H in a harmonic well and in an electric field of 0.03, m = 2: a two-sided bound from Temple's inequality, and the terms that raise the lower bound

An electron moves at distance r from a nucleus of charge 1 fixed at the origin. A harmonic trap centred on the origin has frequency 0.06 along z and 0 across. An electric field of 0.03 is parallel to z. E is the lowest level with angular momentum 2 about the z axis. In atomic units
  H = −∇²/2 + V, with V = −1/r + 3z/100 + 9z²/5000.
The task is to bound E from both sides, without a basis set. Proved bounds are rounded outwards at each step, starting from unrounded values. The window and the final percentages come from the printed energies, and a number after “at most” is rounded up.

The configurations are |z| ≤ r. The lowest state is unique and has no nodes beyond those that its symmetry forces, so it is χ times a function of r and z, where χ = (x + iy)². As ∇²χ = 0, ∇²(χf) = χΔf, where Δf = ∇²f + 2∇χ·∇f/χ. Then
  |∇r|² = 1, |∇z|² = 1, ∇r·∇z = z/r, Δr = 6/r, Δz = 0.

Let E₁ be the next level among states of this form, or the start of their continuum if there is none. On these states (H − E)(H − E₁) ≥ 0, as no level lies between. For a trial state with mean ⟨H⟩ < E₁ and variance σ² = ⟨H²⟩ − ⟨H⟩², that gives
  ⟨H⟩ − σ²/(E₁ − ⟨H⟩) ≤ E ≤ ⟨H⟩ (Temple's inequality).
E₁ may be replaced by a proved lower bound that is still above ⟨H⟩, but not by a variational estimate, which is too high. So first bound E₁ from below.

Share the kinetic energy between K = −κ∇²/2 − 1/r and L = −η²∇²/2 + 3z/100 + 9z²/5000, with κ + η² = 1.
Take K first. This is hydrogen-like, with levels −1/(2κn²), and among all states with this angular momentum about the axis there is one with n = 3 below those with n = 4. So its two lowest levels are at least K₀ = −1/(18κ) and K₁ = −1/(32κ).
Now take L. This is an oscillator with frequencies 0 across the axis and 0.06η along it, whose potential is lowest at −0.125. Motion across the axis is free, so the spectrum is continuous from its lowest point. So its two lowest levels are at least L₀ = 0.03η − 0.125 and L₁ = 0.03η − 0.125.
By Weyl's inequality, E₁ is at least K₁ + L₀ and at least K₀ + L₁. Scan η from 0 to 0.95 in steps of 0.05. Some of the results, including the best, are:
  η | K₁ + L₀ | K₀ + L₁
  0 | −0.1563 | −0.1806
  0.3 | −0.1504 | −0.1771
  0.6 | −0.1559 | −0.1939
  0.9 | −0.2625 | −0.3904
  0.35 | −0.1502 | −0.1779
The best is η = 0.35, which proves E₁ ≥ −0.1502.

Another way is to use 1/r ≤ 1/ρ, where ρ is the distance from the axis. The motions along and across the axis then separate. Across it, there is a two-dimensional hydrogen-like atom, with levels −1/(2n²), and with this angular momentum the lowest two have n = 5/2 and 7/2, and are −2/25 and −2/49. Along it, there is an oscillator of frequency 0.06, whose two lowest levels of this symmetry are −0.095 and −0.035. Exciting one or the other gives at least −0.1359 or −0.1150, which proves E₁ ≥ −0.1359.

The better of these is E₁ ≥ −0.1359. Now take ψ = χP exp(−S). For any function g,
  H(χg exp(−S)) = χ(Wg + ∇S·∇g − Δg/2) exp(−S), with W = V + ΔS/2 − |∇S|²/2.
The variance is the mean square of Hψ/ψ − ⟨H⟩, the deviation of the local energy. Each round shows how much of it lies in a few regions, but chooses its term by scanning a fixed list of 17 terms for P and 3 for S, with S limited to three terms in all. A constant in a denominator is tried at two values, and the better is used. Terms are ranked by the lower bound that they give, or by ⟨H⟩ if they give none. The best term, one of the next four, the one with the lowest ⟨H⟩ and a few drawn at random are shortlisted and optimized more thoroughly, and the best of them is kept. A large variational calculation, which is no part of the proof, is done first to set the regions and the constants, to measure gains and to judge when to stop.
The tables below are only computed. Those of the shortlists use unrounded values, and leave out near-ties with the best. For each state that is kept, P is optimized again after S is rounded, and ⟨H⟩ and σ² are enclosed by quadrature with rigorous error bounds.

Start with S = 0.43r and P = 1. The local energy is
  W = 0.29/r − 0.09245 + 0.03z + 0.0018z²,
so its mean and variance follow from those of its terms, which are shown rounded:
  term | mean | covariances with the terms so far
  1/r | 0.14333 | 0.004109
  z | 0.000 | 0.0000, 10.82
  z² | 10.82 | −0.388, 0.00, 321.8
Then ⟨H⟩ ≈ −0.0314 and σ² ≤ 0.0108. As ⟨H⟩ is above −0.1359, this gives no lower bound yet.

Round 1. Of four regions, which may overlap, those with the most variance are:
  region | probability | share of σ² | mean deviation there
  r < 10 | 75% | 48% | −0.001
  r > 20 | under 0.5% | 1% | 0.07
  z > −3 | 83% | 74% | 0.025
With S = αr, some shortlisted terms for P have these values of ∇S·∇g − Δg/2:
  g = z: αz/r
  g = z³: 3αz³/r − 3z
  g = 1/(5 + r + z): 3/(r(5 + r + z)²) − α/(5 + r + z)² − αz/(r(5 + r + z)²) − 2/(5 + r + z)³ − 2z/(r(5 + r + z)³)
With all the parameters optimized again for each shortlisted term:
  term | its coefficient | ⟨H⟩ | σ² | lower bound
  z in P | −0.15 | −0.10488 | 0.00920 | none
  z in S | 0.20 | −0.11225 | 0.00357 | none
  z³ in P | −0.0012 | −0.04947 | 0.0146 | none
  1/(5 + r + z) in P | −31 | −0.10552 | 0.00650 | none
Keep z in S, which gives the lowest ⟨H⟩. Rounded, S = 0.42r + 0.2z and P = 1.
Then ⟨H⟩ ≈ −0.11222 and σ² ≤ 0.00375. As ⟨H⟩ is above −0.1359, this gives no lower bound yet.

Round 2. Of four regions, which may overlap, those with the most variance are:
  region | probability | share of σ² | mean deviation there
  r > 20 | 5% | 53% | 0.12
  z < −12 | 11% | 55% | 0.07
  z > −3 | 30% | 23% | 0.036
With S = αr + βz, some shortlisted terms for P have these values of ∇S·∇g − Δg/2:
  g = r²: −7 + 2αr + 2βz
With all the parameters optimized again for each shortlisted term:
  term | its coefficient | ⟨H⟩ | σ² | lower bound
  r² in P | −0.00090 | −0.11616 | 0.00371 | none
  r² in S | 0.017 | −0.12635 | 0.00115 | none
  z² in S | 0.024 | −0.13962 | 1.35×10⁻⁵ | −0.1433
Keep z² in S. Rounded, S = 0.253r + 0.49z + 0.0242z² and P = 1.
Then ⟨H⟩ ≈ −0.139627 and σ² ≤ 1.36×10⁻⁵. Temple's correction is at most 1.36×10⁻⁵/0.00372 ≤ 0.00366, which proves −0.14329 ≤ E ≤ −0.13962.

Round 3. Of four regions, which may overlap, those with the most variance are:
  region | probability | share of σ² | mean deviation there
  r < 10 | 10% | 35% | 0.0010
  r > 20 | 19% | 30% | 0.0023
  z < −12 | 7% | 32% | 0.0021
With S = αr + βz + γz², some shortlisted terms for P have these values of ∇S·∇g − Δg/2:
  g = z³/r: −3z/r + 5z³/r³ + 2αz³/r² + 3βz²/r − βz⁴/r³ + 6γz³/r − 2γz⁵/r³
  g = rz²: −r − 5z²/r + 3αz² + 2βrz + βz³/r + 4γrz² + 2γz⁴/r
  g = z²/r: −1/r + 4z²/r³ + αz²/r² + 2βz/r − βz³/r³ + 4γz²/r − 2γz⁴/r³
With all the parameters optimized again for each shortlisted term:
  term | its coefficient | ⟨H⟩ | σ² | lower bound
  z³/r in P | −0.0053 | −0.139695 | 7.85×10⁻⁶ | −0.14176
  1/(20 + r + z) in P | 19 | −0.139609 | 1.31×10⁻⁵ | −0.14315
  rz² in P | −0.000068 | −0.139729 | 5.94×10⁻⁶ | −0.14128
  z²/r in P | 0.035 | −0.139661 | 1.01×10⁻⁵ | −0.14233
Keep rz² in P. Rounded, S = 0.253r + 0.47z + 0.0214z² and P = 1 − 0.00007rz².
Then ⟨H⟩ ≈ −0.139732 and σ² ≤ 6.01×10⁻⁶. Temple's correction is at most 6.01×10⁻⁶/0.00383 ≤ 0.00157, which proves −0.14131 ≤ E ≤ −0.13973.

Round 4. Of four regions, which may overlap, those with the most variance are:
  region | probability | share of σ² | mean deviation there
  r < 10 | 10% | 49% | 0.0008
  r > 20 | 17% | 28% | 0.0014
  z > −3 | 6% | 44% | −0.0007
With S = αr + βz + γz², some shortlisted terms for P have these values of ∇S·∇g − Δg/2:
  g = z²: −1 + 2αz²/r + 2βz + 4γz²
With all the parameters optimized again for each shortlisted term:
  term | its coefficient | ⟨H⟩ | σ² | lower bound
  z²/r in P | 0.012 | −0.139735 | 5.31×10⁻⁶ | −0.14112
  z² in P | 0.0050 | −0.139752 | 4.27×10⁻⁶ | −0.14086
  z³/r in P | −0.00090 | −0.139740 | 5.12×10⁻⁶ | −0.14107
Keep z² in P. Rounded, S = 0.25r + 0.465z + 0.024z² and P = 1 − 0.00019rz² + 0.0053z².
Then ⟨H⟩ ≈ −0.139749 and σ² ≤ 4.31×10⁻⁶. Temple's correction is at most 4.31×10⁻⁶/0.00384 ≤ 0.00113, which proves −0.14088 ≤ E ≤ −0.13974.

Round 5. Of four regions, which may overlap, those with the most variance are:
  region | probability | share of σ² | mean deviation there
  r < 10 | 10% | 66% | −0.0002
  r > 20 | 17% | 18% | 0.0011
  z > −3 | 6% | 70% | −0.0013
With S = αr + βz + γz², some shortlisted terms for P have these values of ∇S·∇g − Δg/2:
  g = rz: −4z/r + 2αz + βr + βz²/r + 2γrz + 2γz³/r
  g = z/(10 + r): αz/(r(10 + r)) + β/(10 + r) + 2γz/(10 + r) + 4z/(r(10 + r)²) − αz/(10 + r)² − βz²/(r(10 + r)²) − 2γz³/(r(10 + r)²) − z/(10 + r)³
  g = r: −3/r + α + βz/r + 2γz²/r
  g = r²z²: −r² − 11z² + 4αrz² + 2βr²z + 2βz³ + 4γr²z² + 4γz⁴
With all the parameters optimized again for each shortlisted term:
  term | its coefficient | ⟨H⟩ | σ² | lower bound
  rz in P | −0.0052 | −0.139773 | 1.66×10⁻⁶ | −0.14020
  z²/r in P | −0.045 | −0.139768 | 3.07×10⁻⁶ | −0.14056
  z/(10 + r) in P | 1.0 | −0.139778 | 1.70×10⁻⁶ | −0.14022
  r in P | no gain (meaning under about 1% of what is left to gain)
  r²z² in P | −0.0000041 | −0.139756 | 4.21×10⁻⁶ | −0.14085
Keep rz in P, although z/(10 + r) in P gives a lower ⟨H⟩. Rounded, S = 0.265r + 0.4z + 0.0215z² and P = 1 − 0.00055rz² + 0.0098z² − 0.00506rz.
Then ⟨H⟩ ≈ −0.1397723 and σ² ≤ 1.71×10⁻⁶. Temple's correction is at most 1.71×10⁻⁶/0.00387 ≤ 4.42×10⁻⁴, which proves −0.140215 ≤ E ≤ −0.139772.
Only five rounds were planned, so stop here.

The window is 4.4×10⁻⁴ wide. The large variational calculation gives E ≈ −0.139787 and E₁ ≤ −0.1221 (computed). So 97% of the window lies below E, and a better bound on E₁ could cut Temple's correction by at most 79%.